Critical couplings of the well r e^(−r) + 4e^(−2r), from Birman–Schwinger traces

In the continuum in three dimensions, H = −∇² − g v(r) (ħ = 1, mass ½), with v(r) = r e^(−r) + 4e^(−2r). Bound states with ℓ = 0 appear at couplings g₁ < g₂ < …. Bound the first two from the sums Tₙ = Σⱼ gⱼ⁻ⁿ, then repeat for v multiplied by e^(−r) and for v multiplied by r.

Bounds are rounded outwards (lower ones down, upper ones up). Percentages come from the printed numbers.

At zero energy the reduced radial function obeys f″ = −g v f. Starting from f(∞) = 1, it is regular when the Jost function D(g) = f(0) vanishes. In f = Σ(−g)ⁿfₙ, with f₀ = 1, each fₙ₊₁ is v fₙ integrated twice from infinity. With D = Σ(−g)ⁿdₙ:

v f₀ = r e^(−r) + 4e^(−2r)
f₁ = (2 + r)e^(−r) + e^(−2r)
d₁ = 2 + 1 = 3
v f₁ = (2r + r²)e^(−2r) + (8 + 5r)e^(−3r) + 4e^(−4r)
f₂ = (7/8 + r + r²/4)e^(−2r) + (34/27 + 5r/9)e^(−3r) + e^(−4r)/4
d₂ = 7/8 + 34/27 + 1/4 = 515/216 ≈ 2.384259
v f₂ = (7r/8 + r² + r³/4)e^(−3r) + (7/2 + 142r/27 + 14r²/9)e^(−4r) + (136/27 + 89r/36)e^(−5r) + e^(−6r)
f₃ = (53/324 + 65r/216 + r²/6 + r³/36)e^(−3r) + (725/1728 + 23r/54 + 7r²/72)e^(−4r) + (1627/6750 + 89r/900)e^(−5r) + e^(−6r)/36
d₃ = 53/324 + 725/1728 + 1627/6750 + 1/36 = 552067/648000 ≈ 0.8519552
d₄ ≈ 0.1718827, d₅ ≈ 0.02222806, d₆ ≈ 0.001997693

Decimals are shown rounded, and later steps use unrounded values. D is the determinant Π(1 − g/gⱼ) of a positive kernel, so T₁ = d₁, T₂ = d₁T₁ − 2d₂, and so on by Newton's identities:

T₂ = 9 − 515/108 = 457/108 ≈ 4.231481
T₃ = 457/36 − 515/72 + 552067/216000 = 1749067/216000 ≈ 8.097532
T₄ ≈ 24.292597 − 10.088949 + 2.555866 − 0.687531 ≈ 16.07198
T₅ ≈ 32.10986, T₆ ≈ 64.23591

Positivity means Tₙ^(−1/n) < g₁ < Tₙ₋₁/Tₙ. By Bonferroni's inequalities, the first zero of D cut off at order n is a lower bound for odd n and an upper one for even n. A validated node count gives 0.499701180 < g₁ < 0.499701181, and brackets give each printed bound's relative error, from the middle of that interval.

n | Tₙ^(−1/n) | Tₙ₋₁/Tₙ | zero at order n
1 | 0.333 (33%) | none | 0.333 (33%)
2 | 0.486 (2.7%) | 0.709 (42%) | none
3 | 0.4979 (0.36%) | 0.523 (4.7%) | 0.4917 (1.6%)
4 | 0.49943 (0.054%) | 0.5039 (0.84%) | 0.50027 (0.11%)
5 | 0.499657 (0.0088%) | 0.50054 (0.17%) | 0.499675 (0.0052%)
6 | 0.4996934 (0.0016%) | 0.49988 (0.036%) | 0.49970204 (0.00017%)

Four traces also define a 2×2 Ritz problem, (T₁ − gT₂)(T₃ − gT₄) = (T₂ − gT₃)², or g² − 5.721845g + 2.619549 = 0. Its roots G₁ ≈ 0.50183 and G₂ ≈ 5.22002 give g₁ ≤ 0.5019, 1.9 times closer than T₃/T₄, and g₂ ≤ 5.23. Taking G₂⁻⁴ ≈ 0.00135 out of T₄ raises that trace's bound from 0.499439 to g₁ ≥ 0.499449, which removes 3.8% of its error. Taking G₁⁻² ≈ 3.9709 out of T₂ gives g₂ ≥ 1.95, which is 17% below the node count's g₂ ≈ 2.3518.

For v multiplied by e^(−r):
v f₀ = r e^(−2r) + 4e^(−3r)
f₁ = (1/4 + r/4)e^(−2r) + 4e^(−3r)/9
d₁ = 1/4 + 4/9 = 25/36 ≈ 0.6944444
v f₁ = (r/4 + r²/4)e^(−4r) + (1 + 13r/9)e^(−5r) + 16e^(−6r)/9
f₂ = (7/512 + r/32 + r²/64)e^(−4r) + (71/1125 + 13r/225)e^(−5r) + 4e^(−6r)/81
d₂ = 7/512 + 71/1125 + 4/81 = 654043/5184000 ≈ 0.1261657
d₃ ≈ 0.01031177, d₄ ≈ 0.0004763920
T₂ = 625/1296 − 654043/2592000 = 595957/2592000 ≈ 0.2299217
T₃ = 595957/3732480 − 654043/7464960 + 1663394473/53770106880 ≈ 0.1029881
T₄ ≈ 0.07151949 − 0.02900823 + 0.007160949 − 0.001905568 ≈ 0.04776664
Then g² − 25.24191g + 49.60981 = 0, so 2.13907 ≤ g₁ ≤ 2.1482 and, from T₂, 8.6 ≤ g₂ ≤ 23.1.

For v multiplied by r:
v f₀ = r²e^(−r) + 4r e^(−2r)
f₁ = (6 + 4r + r²)e^(−r) + (1 + r)e^(−2r)
d₁ = 6 + 1 = 7
v f₁ = (6r² + 4r³ + r⁴)e^(−2r) + (24r + 17r² + 5r³)e^(−3r) + (4r + 4r²)e^(−4r)
f₂ = (57/8 + 21r/2 + 27r²/4 + 2r³ + r⁴/4)e^(−2r) + (286/81 + 170r/27 + 3r² + 5r³/9)e^(−3r) + (7/32 + r/2 + r²/4)e^(−4r)
d₂ = 57/8 + 286/81 + 7/32 = 28187/2592 ≈ 10.87461
d₃ ≈ 7.260455, d₄ ≈ 2.683330
T₂ = 49 − 28187/1296 = 35317/1296 ≈ 27.25077
T₃ = 247219/1296 − 197309/2592 + 2117148647/97200000 ≈ 136.4145
T₄ ≈ 954.90127 − 296.34163 + 50.82318 − 10.73332 ≈ 698.6495
Then g² − 2.729320g + 0.4939071 = 0, so 0.194508 ≤ g₁ ≤ 0.19488 and, from T₂, 1.04 ≤ g₂ ≤ 2.54.

In these two cases node counts give g₁ ≈ 2.14001 and 0.194539, and g₂ ≈ 10.446 and 1.2211, so g₂/g₁ goes from 4.71 to 4.88 and 6.28. Bargmann's 1/T₁ now falls short of g₁ by 33% and 27%, and T₂^(−1/2) by 2.5% and 1.5%.